The equation of state of the Hubbard model on the triangular tube

Spin-½ electrons move on an infinite one-dimensional lattice with sites A, B and C in each cell. Each cell's bonds, with the far end's cell offset in brackets, are of two types:
  α (legs): A–A(1), B–B(1), C–C(1), with t = 1
  β (rungs): A–B, A–C, B–C, with t = 2
Each site has four bonds.

  H = −Σ_bonds t T_ij + Σ_sites U d_i,

with T_ij = Σ_σ (c†_iσ c_jσ + h.c.), n_i = n_i↑ + n_i↓ and d_i = n_i↑ n_i↓. Here U = 16. Let e(n) be the ground-state energy per site at n electrons per site. What do bounds on it prove about the chemical potential, the charge gap at n = 1/3 and phase separation?

Bounds are rounded outwards (lower ones down, upper ones up), and the lines' intercepts down; a tiny safety margin can shift even round values. Percentages come from the printed numbers.

Lower bounds come from Anderson's argument. In a symmetry-averaged state equivalent terms have equal means, so one cell of H − μ Σ n_i has the same mean as any cluster operator h with the same total coefficient for each type of term. That mean is at least the lowest level of h over all particle numbers. All sites are equivalent. The coefficients are optimized on the sites A0 B0 C0 A1, and then on A0 B0 C0 A1 B1 C1 A2 B2, there with T_ij and S_i·S_j allowed on further pairs (S_i the spin at i), in 9 s a point. Sites are named by position, so B1 is site B of cell 1. Upper bounds are from matrix-product states of bond dimension up to 56. The gap between the two is given relative to the energy that the upper bound gains over uncorrelated sites, filled at random so as to minimize just the on-site terms.

At n = 1/3, with sites numbered from 1 as listed, the coefficients on four sites, at μ = −3.93, round to
  h = −3 T_14 − 5.1(T_12 + T_13)/2 − 0.9 T_23 + 21.64 d_1 + 18.93(d_2 + d_3)/2 + 7.43 d_4 + 5.83 n_1 + 4.15(n_2 + n_3)/2 + 1.81 n_4.
With 0, 1, 2, … electrons the lowest levels are about 0.00, −1.570, −1.568, 1.14, 6.83, 16.04, 27.97, 42.92, 71.58. The proved minimum gives e ≥ [−1.5702 − 3.93]/3 ≥ −1.834.

The table's other lower bounds, including all those on 8 sites, come from separate certificates that are not shown. Unless stated otherwise, what follows uses the better lower bound in each row. Each certificate holds at every density, as a line of slope μ below e(n).
n | lower bound, 4 sites | lower bound, 8 sites | upper bound | uncorrelated sites | gap | the better bound's line
1/6 | −1.001 | −0.967 | −0.925 | 0 | 4.5% | −0.106 − 5.169n
1/3 | −1.834 | −1.652 | −1.567 | 0 | 5.4% | −0.774 − 2.635n
2/3 | −2.330 | −1.864 | −1.849 | 0 | 0.81% | −2.478 + 0.92n
1 | −1.065 | −0.645 | −0.581 | 0 | 11% | −9.031 + 8.386n
4/3 | 3.374 | 3.694 | 3.774 | 5.333 | 5.1% | −17.065 + 15.569n
5/3 | 9.333 | 9.454 | 9.538 | 10.667 | 7.4% | −21.761 + 18.729n
11/6 | 12.666 | 12.666 | 12.699 | 13.333 | 5.2% | −24.001 + 20n
Exactly, e(0) = 0 and e(2) = 16.

Since e is convex, its slopes on either side of n lie between those of any chords to a lower and a higher density. The best chords give:
  n = 1/6: μ ≥ (−0.967 − 0)/(1/6) ≥ −5.81 and μ ≤ (−1.567 + 0.967)/(1/6) ≤ −3.60
  n = 1/3: μ ≥ (−1.652 + 0.925)/(1/6) ≥ −4.37 and μ ≤ (−1.849 + 1.652)/(1/3) ≤ −0.59
  n = 2/3: μ ≥ (−1.864 + 1.567)/(1/3) ≥ −0.90 and μ ≤ (−0.581 + 1.864)/(1/3) ≤ 3.85
  n = 1: μ ≥ (−0.645 + 1.849)/(1/3) ≥ 3.61 and μ ≤ (3.774 + 0.645)/(1/3) ≤ 13.26
  n = 4/3: μ ≥ (3.694 + 0.581)/(1/3) ≥ 12.82 and μ ≤ (9.538 − 3.694)/(1/3) ≤ 17.54
  n = 5/3: μ ≥ (9.454 − 3.774)/(1/3) ≥ 17.04 and μ ≤ (12.699 − 9.454)/(1/6) ≤ 19.47
  n = 11/6: μ ≥ (12.666 − 9.538)/(1/6) ≥ 18.76 and μ ≤ (16 − 12.666)/(1/6) ≤ 20.01
The charge gap at n = 1/3, the jump of the slope, is at most −0.59 + 4.37 = 3.78. Chords cannot show that it is positive.

If two densities coexist, e is linear between them. That rules out these pairs, and any that enclose them:
  0 and 1/3: mixed with weights 1/2 and 1/2, they have energy at least −0.826, but e(1/6) ≤ −0.925;
  1/6 and 2/3: mixed with weights 2/3 and 1/3, they have energy at least −1.266, but e(1/3) ≤ −1.567;
  1/3 and 1: mixed with weights 1/2 and 1/2, they have energy at least −1.149, but e(2/3) ≤ −1.849;
  2/3 and 4/3: mixed with weights 1/2 and 1/2, they have energy at least 0.915, but e(1) ≤ −0.581;
  1 and 5/3: mixed with weights 1/2 and 1/2, they have energy at least 4.404, but e(4/3) ≤ 3.774;
  4/3 and 11/6: mixed with weights 1/3 and 2/3, they have energy at least 9.675, but e(5/3) ≤ 9.538;
  5/3 and 2: mixed with weights 1/2 and 1/2, they have energy at least 12.727, but e(11/6) ≤ 12.699.

At a given μ the density minimizes e − μn. A line a + sn and a trial value Φ of e − μn then require a + (s − μ)n ≤ Φ.
  At μ = 0 the state with n = 2/3 reaches −1.849, so n ≥ (−1.849 + 0.774)/(−2.635) ≥ 0.40 and n ≤ (−1.849 + 2.478)/0.92 ≤ 0.69.
  At μ = 5 the state with n = 1 reaches −5.581, so n ≥ (−5.581 + 2.478)/(0.92 − 5) ≥ 0.76 and n ≤ (−5.581 + 9.031)/(8.386 − 5) ≤ 1.02.
  At μ = 10 the state with n = 1 reaches −10.581, so n ≥ (−10.581 + 9.031)/(8.386 − 10) ≥ 0.96 and n ≤ (−10.581 + 17.065)/(15.569 − 10) ≤ 1.17.
  At μ = 15 the state with n = 4/3 reaches −16.226, so n ≥ (−16.226 + 9.031)/(8.386 − 15) ≥ 1.08 and n ≤ (−16.226 + 17.065)/(15.569 − 15) ≤ 1.48.